A donor in a prolate valley and a parabolic well

The masses along x, y and z are 1, 1 and 20. In effective atomic units H = ½p_x² + ½p_y² + 0.025p_z² + 0.025z² − 1/r. Enclose E, the lowest level with L_z = m = 2 and even parity under z → −z, in the 3D continuum.

Bounds are rounded outwards (lower ones down, upper ones up). Gaps and percentages come from the printed numbers.

Without the attraction the spectrum starts at E₀ = 0.025, the zero-point energy of the well.

Lowering every inverse mass to 0.05 and dropping the harmonic term leaves a Coulomb level with n = 3, so E ≥ −1/(2·0.05·3²) ≥ −1.11112. The kinetic energy contains 0.025(p_x² + p_y² + p_z²) and 0.475(p_x² + p_y²). Each can take part of the charge, as a Coulomb problem in 3 and 2 dimensions with n ≥ 3 and 5/2. Shares in the ratio 0.45 : 5.9375 give E ≥ −1/12.775 ≥ −0.07828. From above, the trial function r² e^(−λr) with nℓ = 3d has ⟨H⟩ = (121/280)λ² − (1/3)λ + 0.05/λ², and λ = 0.71 gives E ≤ 0.08037.

To prove E ≥ ε, show that H − ε has no negative eigenvalue. For a share t of the kinetic energy, write H − ε = [t(p² + λ²)/2 − 1/r] + W. The bracket is diagonal in the Sturmians, which are Coulomb functions with the common exponent λ and ⟨1/r⟩ = 1. Its entries are tλn − 1, with n = radial nodes + ℓ + 1, so only the first few are negative. W is a sum of squares ‖Xψ‖². Projecting each Xψ on a few Sturmians can only lower it, and leaves a finite matrix (Bazley–Fox).

Take t = 0.05, λ = 2.9 and ε = −0.21026, so that W = 0.475(p_x² + p_y²) + 0.025z² + 0.00001. Drop the last term, which is positive. Let c₁ to c₈ be ψ's coefficients on (nℓ) = 3d, 4d, 5d, 5g, 6d, 6g, 7d, 7g. The bracket is nonnegative on all others, and on these it gives
  −0.565c₁² − 0.42c₂² − 0.275c₃² − 0.275c₄² − 0.13c₅² − 0.13c₆² + 0.015c₇² + 0.015c₈².
Projected on n ≤ 5, the term in p_x² + p_y² adds
  3.490(c₁ + (17√6/114)c₂ − 0.1149c₃ + (25√7/266)c₄ − (2√14/133)c₅ + 0.07863c₆)²
  + 3.698(c₂ + (9√14/119)c₃ − (√42/714)c₄ − (4√21/119)c₅ + 0.2153c₆)²
  + 2.500(c₃ − (√3/54)c₄ + (√6/4)c₅ − (√30/54)c₆)²
  + 1.531(c₄ + (√10/10)c₆)²
  + 1.378(c₅)²
  + 1.378(c₆)².
The term in z² adds
  0.006150(c₁ − (√6/2)c₂ + (√21/7)c₃ + (5√7/7)c₄ − (√14/28)c₅ − (√70/14)c₆)²
  + 0.009225(c₂ − (3√14/7)c₃ − (10√42/63)c₄ + (3√21/14)c₅ + 2.114c₆ − (√21/21)c₇ − (√2310/63)c₈)².
The sum has the diagonal 2.93, 3.76, 2.59, 1.51, 2.29, 1.66, 0.0154, 0.0204. Eliminating c₈ down to c₁ gives the pivots 0.020, 0.015, 1.65, 2.24, 1.33, 1.74, 2.29, 1.70. With no negative pivots, E ≥ −0.21026.

Now every square is projected on n ≤ N + 1 and ℓ ≤ max ℓ + 1. The upper bound is Rayleigh–Ritz's on n ≤ N, with its own λ, and both are checked in interval arithmetic.
N | max ℓ | functions | λ | t | lower | upper | gap/binding | seconds, given λ
3 | 2 | 1 | 3.5 | 0.048 | −0.30 | 0.09 | 5.0 | 0.02
4 | 3 | 2 | 2.9 | 0.05 | −0.22 | 0.08 | 3.8 | 0.03
5 | 4 | 4 | 2.6 | 0.049 | −0.17 | 0.006 | 2.2 | 0.03
7 | 6 | 9 | 2.6 | 0.039 | −0.127 | −0.021 | 1.4 | 0.03
9 | 8 | 16 | 2 | 0.042 | −0.081 | −0.034 | 0.60 | 0.04
12 | 11 | 30 | 1.5 | 0.049 | −0.066 | −0.041 | 0.32 | 0.03
16 | 15 | 56 | 2 | 0.033 | −0.0582 | −0.0488 | 0.12 | 0.03
22 | 19 | 108 | 2 | 0.031 | −0.0546 | −0.0515 | 0.040 | 0.04
30 | 23 | 198 | 2.5 | 0.021 | −0.05370 | −0.05261 | 0.014 | 0.08
42 | 29 | 378 | 3 | 0.015 | −0.053409 | −0.05315 | 0.0033 | 0.2
57 | 37 | 684 | 4 | 0.0092 | −0.053355 | −0.053313 | 5.4e-4 | 0.8
The binding energy obeys 0.078313 ≤ E₀ − E ≤ 0.078355, and relative gaps use its lower end. The earlier lower bounds fall short of the best upper one by 1350% (heaviest mass), 32% (split charge) and 200% (the worked projection).

At N = 30 and ε = −0.05370, W = 0.4895(p_x² + p_y²) + 0.0145|p_z − iz|² + 0.0105z² + 0.002575. Without the term in p_x² + p_y², the bound is −2.4; without |p_z − iz|², the bound is −0.05396; without z², the bound is −0.0591.

Keeping only the lowest angular momenta, at N = 30 and the same λ, with t searched afresh:
max ℓ | its weight in ψ at N = 57 (uncertified) | lower | upper
2 | 0.4573 | none found | 0.0724
4 | 0.2272 | −0.139 | 0.005
6 | 0.1328 | −0.110 | −0.021
8 | 0.0775 | −0.088 | −0.034
10 | 0.0448 | −0.073 | −0.041

The best Ritz function's moments (uncertified), with the first trial's in brackets, are ⟨1/r⟩ ≈ 0.154 (0.237), ⟨x² + y²⟩ ≈ 68.3 (23.8), ⟨z²⟩ ≈ 0.477 (3.97), ⟨p_x² + p_y²⟩ ≈ 0.152 (0.432) and ⟨p_z²⟩ ≈ 0.526 (0.0720).

Other levels, bounded the same way:
sector | level | lower | upper | level − E ≥ | ≤
m = 0, even in z | 1 | −1.050166 | −1.050125 | −0.996853 | −0.996770
m = 1, even in z | 1 | −0.174636 | −0.174634 | −0.121323 | −0.121279

Varying the coefficient of z²:
coefficient of z² | E₀ | binding at least | at most
0.004 | 0.01 | 0.076808 | 0.076813
0.016 | 0.02 | 0.07795 | 0.07806
0.025 | 0.025 | 0.078313 | 0.078355
0.064 | 0.04 | 0.0778 | 0.0793